Stretching zero-point energy of isobutyraldehyde

Consider the 8 bonds to hydrogen of isobutyraldehyde (SMILES CC(C)C=O), with the dihedral H–C–C–O near 115°, leaving out all other motion: 1 is C–H (1.125 Å, a = 2 Å⁻¹); 2 is C–H (1.110 Å, a = 1.98 Å⁻¹); 3 is C–H (1.101 Å, a = 1.94 Å⁻¹); 4 is C–H (1.100 Å, a = 1.93 Å⁻¹); 5 is C–H (1.102 Å, a = 1.93 Å⁻¹); 6 is C–H (1.102 Å, a = 1.94 Å⁻¹); 7 is C–H (1.101 Å, a = 1.94 Å⁻¹); 8 is C–H (1.103 Å, a = 1.94 Å⁻¹). With Δrᵢ a bond's extension and aᵢ its Morse parameter, let xᵢ = aᵢΔrᵢ ∈ ℝ, pᵢ = −i∂/∂xᵢ and yᵢ = 1 − exp(−xᵢ). Wilson's kinetic matrix and B3LYP/def2-SVP force constants, rounded and without couplings under 0.4%, give symmetric matrices g and f. In cm⁻¹, H = p·gp + y·fy, with

p·gp = 72.5p₁² + 71.1p₂² + 68.2(p₃² + p₆² + p₇² + p₈²) + 67.5(p₄² + p₅²) − 3.3(p₃p₄ + p₃p₅) − 3.1p₄p₅ − 3.2(p₆p₇ + p₆p₈ + p₇p₈),
y·fy = 28400y₁² + 31700y₂² + 35300y₃² + 36200y₄² + 35700y₅² + 35100(y₆² + y₈²) + 35400y₇² + 300y₃y₄ + 320y₃y₅ + 330y₄y₅ + 340(y₆y₇ + y₇y₈) + 310y₆y₈.

Bound its lowest eigenvalue E. All claims are about this model, not about experiment.

Bounds, including any figure marked "at least", are rounded outwards (lower ones down, upper ones up); within lower bounds, ε and d·η/2 are rounded up, and the bonds' energies down. The percentages below come from the printed numbers.

Uncoupled, each bond would be a Morse oscillator with energy √(gᵢᵢfᵢᵢ) − gᵢᵢ/4, in all 1416.7966 + 1483.5144 + 1534.5492 + 1546.2949 + 1535.4619 + 1530.1475 + 1536.7454 + 1530.1475 = 12113.6574. Since |2gᵢⱼpᵢpⱼ| ≤ ε(gᵢᵢpᵢ² + gⱼⱼpⱼ²) for ε = |gᵢⱼ|/√(gᵢᵢgⱼⱼ), and likewise for f, paying for the cross terms leaves the shares (1, 1, 0.95, 0.952, 0.952, 0.952, 0.952, 0.952) of the gᵢᵢ and (1, 1, 0.99, 0.99, 0.99, 0.99, 0.99, 0.99) of the fᵢᵢ. So E ≥ 1416.79 + 1483.51 + 1488.53 + 1501.48 + 1490.96 + 1485.8 + 1492.21 + 1485.8 = 11845.08, and with one quantum in bond 1 the next level is at least 14569.92.

Completing a square with any vector field F(x) gives p·gp ≥ div F − F·g⁻¹F. Take F = N(y − η) for a matrix N with diagonal d, so that div F = Σdᵢ(1 − yᵢ), and put η = f⁻¹d/2. What remains is a quadratic form, and

E ≥ tr N − d·η/2 whenever f − Nᵀg⁻¹N ⪰ 0.

For N = diag(1434.9, 1501.2, 1519.9, 1532.5, 1522, 1517.3, 1524.2, 1517.3) that matrix has the pivots 0.855, 3.78, 1390, 1010, 4.43, 1310, 978, 11.8, and E ≥ 12069.3 − 133.02. The choice N = √(gf) makes the matrix vanish. Its trace is half the sum of the harmonic frequencies 2869.8, 3002.6, 3038.9, 3048.4, 3123.6, 3132.0, 3134.3, 3149.6, which before their rounding is at least 12249.633. It has d = (1434.92, 1501.29, 1551.28, 1562.86, 1552.02, 1546.89, 1553.48, 1546.89) and η = (0.0253, 0.0237, 0.0218, 0.0214, 0.0215, 0.0218, 0.0217, 0.0218), whose unrounded values give d·η/2 ≤ 136.889.

From above, take the product of exp(−bᵢ(1 − mᵢ)xᵢ + bᵢyᵢ), with b = (19.79, 21.12, 22.75, 23.16, 23, 22.69, 22.78, 22.69) and means ⟨y⟩ = m = (0.0253, 0.0237, 0.0218, 0.0214, 0.0215, 0.0218, 0.0217, 0.0218). Its energy is 5989.27 (kinetic) + 5988.53 (variances) + 136.78 (m·fm). Ritz's method multiplies it by polynomials in y. Each distance below is to the best opposite bound, 12112.759110 or 12112.759112, relative to the anharmonic correction 136.889.

method | bound | distance | time
N diagonal | ≥ 11936.28 | 129% | 40 ms
N on bonds that meet (20 entries) | ≥ 12112.744 | 0.011% | 30 ms
N full (64 entries) | ≥ 12112.744 | 0.011% | 10 ms
degree 0 (1 function) | ≤ 12114.6 | 1.3% | 50 ms
degree 2 (45 functions) | ≤ 12112.787 | 0.020% | 50 ms
degree 4 (495 functions) | ≤ 12112.759163 | 3.9×10⁻⁵% | 70 ms
degree 6 (3003 functions) | ≤ 12112.759112 | 1.5×10⁻⁶% | 200 ms

Temple's inequality, with the variance 0.003102 at degree 6 and the next level's bound 14569.92, gives E ≥ 12112.759110. That beats the full N. So 12112.759110 ≤ E ≤ 12112.759112 for isobutyraldehyde, and the uncoupled value is too high by at least 0.89.

Forcing some entries of N to zero, and maximizing its trace again, shows what the 5 kinds of pair with the largest |NᵢⱼNⱼᵢ| are worth; the loss is the fall in the lower bound. Couplings are relative to the geometric mean of the diagonal, and the correlation of the y's is the Ritz state's.

pairs | bonds | in g | in f | correlation | loss
(3,4) | C–H, C–H | −0.024 | 0.004 | −0.014 | 31
(3,5) | C–H, C–H | −0.024 | 0.005 | −0.014 | 30
(6,8) | C–H, C–H | −0.023 | 0.004 | −0.014 | 29
(6,7) | C–H, C–H | −0.023 | 0.005 | −0.014 | 28
(7,8) | C–H, C–H | −0.023 | 0.005 | −0.014 | 28

For other masses, recalculate the full N, and the Ritz value at degree 6 with b and m adapted to the new g. A deuteron on bond 1 makes g₁₁ = 39.07 and 11739.551 ≤ E ≤ 11739.565. A deuteron on bond 2 makes g₂₂ = 38.34 and 11722.087 ≤ E ≤ 11722.102. A deuteron on bond 3 makes g₃₃ = 36.75 and 11707.622 ≤ E ≤ 11707.638. A deuteron on bond 4 makes g₄₄ = 36.37 and 11704.434 ≤ E ≤ 11704.449. A deuteron on bond 5 makes g₅₅ = 36.37 and 11707.312 ≤ E ≤ 11707.328. A deuteron on bond 6 makes g₆₆ = 36.75 and 11708.806 ≤ E ≤ 11708.822. A deuteron on bond 7 makes g₇₇ = 36.75 and 11707.046 ≤ E ≤ 11707.062. A deuteron on bond 8 makes g₈₈ = 36.75 and 11708.806 ≤ E ≤ 11708.822. In this model deuterium therefore prefers bond 4 (C–H), by at least 2.5 cm⁻¹.

Gaps and ratios use the printed bounds unless stated. Intermediate decimals and uncertified values are each rounded from full precision. The final lower bound is from Temple's inequality.